Levels of a sum of two powers, bounded by its classical partition function

In the continuum in three dimensions, H = −∇² + V(r) (ħ = 1, mass ½), with V(r) = r^(3/2) + √r. Bound the lowest level E for ℓ = 0, 1, 2, 5, 6, 7 and 8, from integrals of the Boltzmann factor e^(−tV). Errors, in brackets, are relative to the kinetic energy.

Bounds are rounded outwards (lower ones down, upper ones up). Errors come from the printed numbers, unless stated otherwise.

Dividing out r^ℓ makes each of these levels a ground state in D = 3 + 2ℓ dimensions. There the classical partition function is Z = cJ/t^(D/2), with J = ∫r^(D−1) e^(−tV) dr and c = 2^(1−D)/Γ(D/2). Golden–Thompson gives e^(−tE) ≤ Z for every t (Symanzik's bound). One can instead bound the kinetic energy by the density's entropy (log-Sobolev), and then use Gibbs' variational principle. That raises the bound to E ≥ (D ln(e/2) − ln Z)/t, which is exact for an oscillator. For comparison, Hardy's inequality gives E ≥ min[V + 0.25(D − 2)²/r²]. From above, ψ = e^(−tV/2) has the energy ⟨V⟩ + 0.25t²⟨V′²⟩, where V′ = 0.5/√r + 1.5√r. Integrals are enclosed in interval arithmetic, and errors are measured from the middle of a validated node count's interval.

For ℓ = 0, D = 3, c = 1/(2√π) and 3.7925 < E < 3.7926, with a kinetic energy near 1.32.
- Hardy's inequality gives the minimum of V + 0.25/r², at r ≈ 0.65, so E ≥ 1.92 (142%).
- Symanzik, at t = 1.4: J ≈ 0.08201 and ln Z ≈ −4.271, so E ≥ 3.05 (56%).
- Log-Sobolev, at t = 1.14: J ≈ 0.14727, so tE is at least about 0.9206 + 3.3775, and E ≥ 3.770 (1.7%). Numerically, Gibbs' step causes 80% of the unrounded error.
- The trial state, at t = 1.1: ⟨V⟩ ≈ 2.528 and ⟨V′²⟩ ≈ 4.5192, so E ≤ 3.90 (8.1%).

The log-Sobolev bound in the other sectors:
ℓ | c | t | J | ln Z | lower
1 | 1/(12√π) | 1.25 | 0.17314 | −5.3688 | 5.522 (0.97%)
2 | 1/(120√π) | 1.3 | 0.43281 | −7.1156 | 7.125 (0.71%)
5 | 1/(665280√π) | 1.47 | 35.760 | −12.9077 | 11.494 (0.33%)
6 | 1/(17297280√π) | 1.5 | 268.86 | −14.6852 | 12.858 (0.28%)
7 | 1/(518918400√π) | 1.53 | 2341.8 | −16.4957 | 14.190 (0.25%)
8 | 1/(17643225600√π) | 1.56 | 23078 | −18.3439 | 15.496 (0.21%)

The other two lower bounds, the trial state's upper bound, and the true level with its uncertified kinetic energy:
ℓ | Hardy | Symanzik | trial state | E between | ⟨T⟩
1 | 3.95 (79%) | 4.43 (55%) | 5.616 (3.7%) | 5.5415 and 5.5416 | 2.01
2 | 5.67 (56%) | 5.68 (55%) | 7.206 (2.3%) | 7.1437 and 7.1438 | 2.65
5 | 10.21 (29%) | 9.08 (55%) | 11.556 (1.1%) | 11.5085 and 11.5086 | 4.44
6 | 11.61 (25%) | 10.14 (55%) | 12.918 (0.92%) | 12.8721 and 12.8722 | 5.00
7 | 12.97 (22%) | 11.18 (54%) | 14.248 (0.79%) | 14.2039 and 14.2040 | 5.55
8 | 14.30 (20%) | 12.19 (54%) | 15.551 (0.69%) | 15.5087 and 15.5088 | 6.09

Hardy beats Symanzik for ℓ = 5, 6, 7 and 8, but never beats log-Sobolev here.